Octupole sum rules for the m = 3 state of planar hydrogen, and the bounds that they give

In atomic units and the continuum, H = −½∇² − 1/r in the plane, and ψ is its nodeless state with m = 3, of energy E = −2/49. The operator W = (x + iy)³ raises its angular momentum by 3. Let w be the weights of the normalized Wψ on the levels of H, continuum included, and ω their energies above E, in units of 2|E|. From the sums t_k = Σw/ωᵏ, bound J = Σwω/(ω² + ν²), this channel's part of the response at the imaginary frequency iν with ν = 1/4; and the weight w₁ of the lowest line. Bounds are rounded outwards. Widths are taken from the printed bounds; other table entries, intermediate steps and diagnostics use unrounded values.

With s = 2r/7, the reduced radial function of Wψ is g = s^(13/2) e⁻ˢ, with the moments ⟨s⁻²⟩ = 1/39, ⟨s⁻¹⟩ = 2/13, ⟨s⟩ = 7, ⟨s²⟩ = 105/2 and ⟨s³⟩ = 420. In its channel, K = (H − E)/(2|E|) acts as K sʲg = [(j + 3)sʲ⁻¹ − ½j(j + 12)sʲ⁻²]g. Its lowest levels are ω₁ = ½(1 − (7/13)²) = 60/169 and ω₂ = ½(1 − (7/15)²) = 88/225, and the continuum starts at ½. Since Kg = 3g/s, t₋₁ = 6/13 and t₋₂ = 3/13.

Inverse powers stay polynomial (Dalgarno–Lewis). Matching from the top power down gives K⁻¹g = (13/24 + s/4)g, K⁻²g = (1937/2880 + 149s/480 + s²/20)g and K⁻³g = (386893/345600 + 29761s/57600 + 239s²/2400 + s³/120)g. So t₁ = 13/24 + 7/4 = 55/24, t₂ = ‖K⁻¹g‖²/‖g‖² = 169/576 + 91/48 + 105/32 = 3151/576, and likewise t₃ = 930659/69120, t₄ = 281408551/8294400 and t₅ = 86671987739/995328000. All sums to t₁₈ take 35 ms in exact arithmetic. They are moments in u = 1/ω, which lies between 0 and 169/60. Gauss's rule with k free nodes matches 2k moments, and Radau's, with one more node fixed, matches 2k + 1. If a function's next derivative keeps one sign, so does the error of either.

J is the integral of v/(1 + v/16) over v = u², with weights wω whose moments are t₋₁, t₁, t₃, …; these rules are its Padé approximants. The mean is t₁/t₋₁ = 715/144, and the function is concave, so J ≤ (55/24)/(1 + 715/2304) = 5280/3019 ≈ 1.749. The odd derivatives are positive, so a node at v = 0 gives a lower bound, with no use of the gap. The other node is t₃/t₁ = 930659/158400, so J ≥ (55/24)/(1 + 0.36721) ≈ 1.676.
k | last sum used | Radau | Gauss | width/J
1 | t₃ | 1.676 | 1.749 | 4.3%
2 | t₇ | 1.68899 | 1.68972 | 0.043%
3 | t₁₁ | 1.6890995 | 1.6891061 | 0.00039%
4 | t₁₅ | 1.689100354 | 1.689100409 | 3.3×10⁻⁶%
The closed-form spectrum gives J = 1.68910 to six digits (uncertified).

Under the weights w, u has mean 55/24 and variance 3151/576 − (55/24)² = 7/32. Cantelli's inequality limits the line at u₁ = 169/60 to w₁ ≤ (7/32)/(7/32 + (21/40)²) = 50/113 ≈ 0.4425. Every other state has u ≤ u₂ = 225/88, where u(u − u₂) ≤ 0. So w₁ ≥ (t₂ − u₂t₁)/(u₁(u₁ − u₂)) = (−7/18)/(57967/79200) = −4400/8281 ≈ −0.5314, which says nothing. Higher rungs use the best p(u)² of degree 2k from above, and u(u − u₂)p(u)² from below.
k | last sum used | lower | upper | width/w₁
1 | t₂ | 0 | 0.443 | 166%
2 | t₄ | 0.169 | 0.322 | 57%
3 | t₆ | 0.249 | 0.285 | 13%
4 | t₈ | 0.2636 | 0.2722 | 3.2%
5 | t₁₀ | 0.2663 | 0.2685 | 0.82%
6 | t₁₂ | 0.26690 | 0.26739 | 0.18%
The closed-form spectrum gives w₁ = 0.267042 to six digits (uncertified).